Casimir inequalities for a spin-½ Heisenberg strip with five sites, three squares and four hexagons per cell

Each cell n ∈ ℤ has spins aₙ, bₙ, cₙ, dₙ and fₙ of length ½ (ħ = 1), and

H = Σₙ [aₙ·bₙ + aₙ·cₙ + 2 (aₙ·dₙ + dₙ·aₙ₊₁ + bₙ·fₙ + cₙ·fₙ + fₙ·bₙ₊₁ + fₙ·cₙ₊₁)].

Bound the ground-state energy per cell, e, in exact rationals by adding angular momenta.

Bounds and percentage ranges are rounded outwards (lower ends down, upper ends up), but a fraction's decimal after ≈ is rounded to the nearest. The gap and percentages come from the printed bounds.

Averaged over n, let x = ⟨aₙ·bₙ + aₙ·cₙ⟩/2, y = ⟨aₙ·dₙ + dₙ·aₙ₊₁⟩/2 and z = ⟨bₙ·fₙ + cₙ·fₙ + fₙ·bₙ₊₁ + fₙ·cₙ₊₁⟩/4, so that e = 2x + 4y + 8z. A block here is two groups of spins, with one coupling inside each and one between them. The pairs in a group of total length A add up to [A(A + 1) − Σs(s + 1)]/2, and groups of lengths A ≥ B have a scalar product in [−B(A + 1), AB]. A block's lowest level, averaged over its images under the lattice's symmetries, is a linear inequality on the means, and a linear program combines these.

Single bonds give x ≥ −3/4, y ≥ −3/4 and z ≥ −3/4, so e ≥ −3/2 − 3 − 6 = −21/2 = −10.5.

Blocks of three spins:
- a₁·(b₁ + c₁) ≥ −½×(1 + 1), so x ≥ −1/2 (the last optimum had −3/4).
- d₁·(a₁ + a₂) ≥ −½×(1 + 1), so y ≥ −1/2 (was −3/4).
- f₁·(b₁ + c₁) ≥ −½×(1 + 1), so z ≥ −1/2 (was −3/4).
Then e = 2x + 4y + 8z ≥ −1 − 2 − 4 = −7. An optimal point is x = −1/2, y = −1/2, z = −1/2.

Blocks of four spins:
- a₂·(d₁ + b₂ + d₂) ≥ −½×(3/2 + 1), so x + 2y ≥ −5/4 (was −3/2).
- f₁·(b₁ + c₁ + b₂) ≥ −½×(3/2 + 1), so z ≥ −5/12 (was −1/2).
Then e = 2(x + 2y) + 8z ≥ −5/2 − 10/3 = −35/6 ≈ −5.8333. An optimal point is x = −1/4, y = −1/2, z = −5/12.

Blocks of five spins:
- f₁·(b₁ + c₁ + b₂ + c₂) ≥ −½×(2 + 1), so z ≥ −3/8 (was −5/12).
Then e = 2(x + 2y) + 8z ≥ −5/2 − 3 = −11/2 = −5.5. An optimal point is x = −1/4, y = −1/2, z = −3/8. Such blocks of six gain nothing in x, y and z alone.

All two-group blocks of up to six among seven consecutive spins (ordered a₁, b₁, c₁, d₁, f₁, a₂, …), with 16 unknowns, stay at −11/2.

From above, take products of blocks in which two groups at full length are coupled to their least total spin. The projection theorem gives the moments, and a bond between blocks has their product. Periods of 1 and 2 cells were searched.
- Single spins, repeated every cell: point a₁, f₁ up and b₁, c₁, d₁ down. Then x = −1/4, y = −1/4 and z = −1/4, so e ≤ −7/2 = −3.5.
- Pairs: nothing lower was found.
- Up to five spins, repeated every two cells: couple b₁ + c₁ + b₂ + c₂ (spin 2) with f₁ to total spin 3/2, pointing down, so that, for example, ⟨b₁·f₁⟩ = −3/8, ⟨bᶻ₁⟩ = −9/20 and ⟨fᶻ₁⟩ = 3/10; couple d₁ + d₂ (spin 1) with a₂ to total spin ½, pointing down, so that, for example, ⟨d₁·a₂⟩ = −1/2, ⟨dᶻ₁⟩ = −1/3 and ⟨aᶻ₂⟩ = 1/6; point a₁, f₂ up. Then x = (−2×9/40 − 2×3/40)/4 = −3/20, y = (−2×1/2 − 2×1/6)/4 = −1/3 and z = (−4×3/8 − 4×9/40)/8 = −3/10, so e ≤ −121/30 ≈ −4.0333.

Numerically, locally translation-invariant density matrices on 11 spins certify e ≥ −5.177 (0.8 s for the best cluster tried), and a matrix-product state of bond dimension 32 certifies e ≤ −5.038 (0.8 s). The gap between the rational bounds −11/2 and −121/30 is 1.467, about 29% of |e| ≈ 5.038. By the numerical bounds, the rational lower bound's own error is 22 to 32% of that gap.

The matrix-product state has x = −0.2593, y = −0.4112 and z = −0.3594 (uncertified). Its excess over −11/2, which includes its own error, is the sum of each inequality's slack times its multiplier:

inequality | slack | multiplier | product
x + 2y ≥ −5/4 | 0.1683 | 2 | 0.3366
z ≥ −3/8 | 0.0156 | 8 | 0.1248

These products, from the rounded means, add up to 0.4614.

With coupling J on the y and z bonds, e = 2x + 2Jy + 4Jz. Other blocks then matter too:
- a₁·(b₁ + c₁ + d₁) ≥ −½×(3/2 + 1), so 2x + y ≥ −5/4.
- a₂·(d₁ + b₂ + c₂ + d₂) ≥ −½×(2 + 1), so x + y ≥ −3/4.

J | optimal x, y, z | e ≥
0 to 1 | −1/2, −1/4, −3/8 | −1 − 2J
1 to 4 | −1/4, −1/2, −3/8 | −1/2 − (5/2)J